Free energy of the spin-½ XXZ model on the trellis lattice at T = 8

The infinite trellis lattice has sites A and B in each cell (x,y). The bonds are A–A(1,0), A–B, A–B(−1,0), A–B(0,−1), B–B(1,0) and their translates, where a bare letter means cell 0. Each site has Pauli matrices X, Y, Z, and H is the sum of −XᵢXⱼ − YᵢYⱼ − 2 ZᵢZⱼ over bonds. Bound f = −T ln tr e^(−H/T) per site.

Bounds are rounded outwards (lower ones down, upper ones up). Gaps and their scale Δ come from the printed numbers, and Δ is rounded up.

Cover the lattice with copies of a tile of N sites. The product of their Gibbs states gives Nf ≤ −T ln tr e^(−H_tile/T) + ⟨cut bonds⟩ (Gibbs–Bogoliubov). For a lower bound, put bonds related by H's symmetries in one class, and divide each coupling in the tile by the share of its class that the tiles keep. H is then the mean of that tiling's symmetric images, and as f is concave in H, Nf is at least the scaled tile's free energy.

The tile 1 = A, 2 = B has these levels, with Sᶻ = ΣZᵢ/2.
Sᶻ = 0: on ↑↓, ↓↑, [2, −2; −2, 2] gives 0, 4
Sᶻ = ±1: −2
The trace is 2e^(1/4) + 1 + e^(−1/2) ≈ 4.1746, and the cut bonds average zero, so f ≤ −5.7160. It lacks a class of bond, and so gives no lower bound.

The tile 1 = B(−1,0), 2 = A, 3 = B, 4 = A(1,0), repeated by (2,0) and (0,1), has these levels.
Sᶻ = 0: on ↑↑↓↓, ↑↓↑↓, ↑↓↓↑, ↓↑↑↓, ↓↑↓↑, ↓↓↑↑, [2, −2, −2, −2, 0, 0; −2, 2, −2, −2, 0, 0; −2, −2, 6, 0, −2, −2; −2, −2, 0, 6, −2, −2; 0, 0, −2, −2, 2, −2; 0, 0, −2, −2, −2, 2] gives 3 − √41, 0, 4 (×2), 6, 3 + √41
Sᶻ = ±1: on ↑↑↑↓, ↑↑↓↑, ↑↓↑↑, ↓↑↑↑, [−2, −2, −2, 0; −2, 2, −2, −2; −2, −2, 2, −2; 0, −2, −2, −2] gives −1 − √17, −2, −1 + √17, 4
Sᶻ = ±2: −10
The trace is 2e^(5/4) + 2e^(0.64) + e^(0.43) + 2e^(1/4) + 1 + … ≈ 20.434, so f ≤ −6.0344.

These are the bounds from the most compact tiles found, with times that leave out that search.
N | bonds kept | f ≥ | f ≤ | time
2 | 1 of 5 | – | −5.7160 | <0.01 s
4 | 5 of 10 | – | −6.0344 | <0.01 s
6 | 9 of 15 | – | −6.1426 | <0.01 s
8 | 13 of 20 | – | −6.1969 | 0.02 s
10 | 17 of 25 | −6.9618 | −6.2039 | 0.2 s
12 | 21 of 30 | −6.9350 | −6.2294 | 2 s

Now order the sites by y, then x, then letter. Give each a shield, a few earlier sites, and let h be its bonds to earlier sites. By strong subadditivity, f is at least the mean over sites of ⟨h⟩ − T[S(site and shield) − S(shield)]. Each term alone is at least −T ln λmax(R), where R is e^(−h/T) traced over the site.
A has the earlier neighbours B(−1,0), A(−1,0), B(0,−1), and R has eigenvalues 2.087 (×4), 2.252 (×2), 2.654 (×2). Its shield then grows by B(1,−1), B(2,−1).
B has the earlier neighbours A, B(−1,0), and R has eigenvalues 2.000, 2.108, 2.301 (×2). Its shield then grows by B(1,−1), B(2,−1), B(3,−1).
So −4 ln(2.654 × 2.301) gives f ≥ −7.24. The Markov entropy decomposition instead minimizes that mean over density matrices that agree wherever their images under H's symmetries overlap, with shields grown to k sites. Its gap to the best tiling's f ≤ −6.2294 is given relative to Δ = 1.04, the most that the best lower bound lets f lie below −T ln 2.
k | unknown averages | f ≥ | gap/Δ | time
2 | 21 | −6.8240 | 57% | 0.1 s
3 | 34 | −6.7396 | 49% | 0.1 s
4 | 113 | −6.6191 | 37% | 0.2 s
5 | 466 | −6.5816 | 34% | 1 s

These are some uncertified averages in the density matrices that attain those bounds, with a dash where none of them holds the sites.
average | k = 2 | k = 3 | k = 5
⟨XX⟩ on A, A(1,0) | 0.088 | 0.077 | 0.084
⟨ZZ⟩ on A, A(1,0) | 0.394 | 0.421 | 0.363
⟨XX⟩ on A, B | 0.082 | 0.075 | 0.090
⟨ZZ⟩ on A, B | 0.465 | 0.426 | 0.384
⟨XX⟩ on A, B(0,−1) | 0.074 | 0.068 | 0.077
⟨ZZ⟩ on A, B(0,−1) | 0.488 | 0.436 | 0.314
⟨ZZ⟩ on B(−1,0), B(0,−1) | 0.787 | 0.438 | 0.190
⟨ZZ⟩ on A(−1,0), B(0,−1) | 0.586 | 0.808 | 0.249
⟨ZZ⟩ on B(−1,0), B(1,−1) | – | 0.550 | 0.213

With translations as the only lattice symmetry, k = 4 gives −6.6229. For comparison, the high-temperature series −T ln 2 − (15/2)T⁻¹ − 5T⁻² + (59/4)T⁻³ is no bound. It is set beside the bounds on f here.
T | k = 4 ≥ | tiles ≤ | series
32 | −22.421 | −22.347 | −22.420
16 | −11.585 | −11.428 | −11.575
8 | −6.620 | −6.229 | −6.532
4 | −5.117 | −4.122 | −4.730
2 | −5.002 | −3.636 | −4.543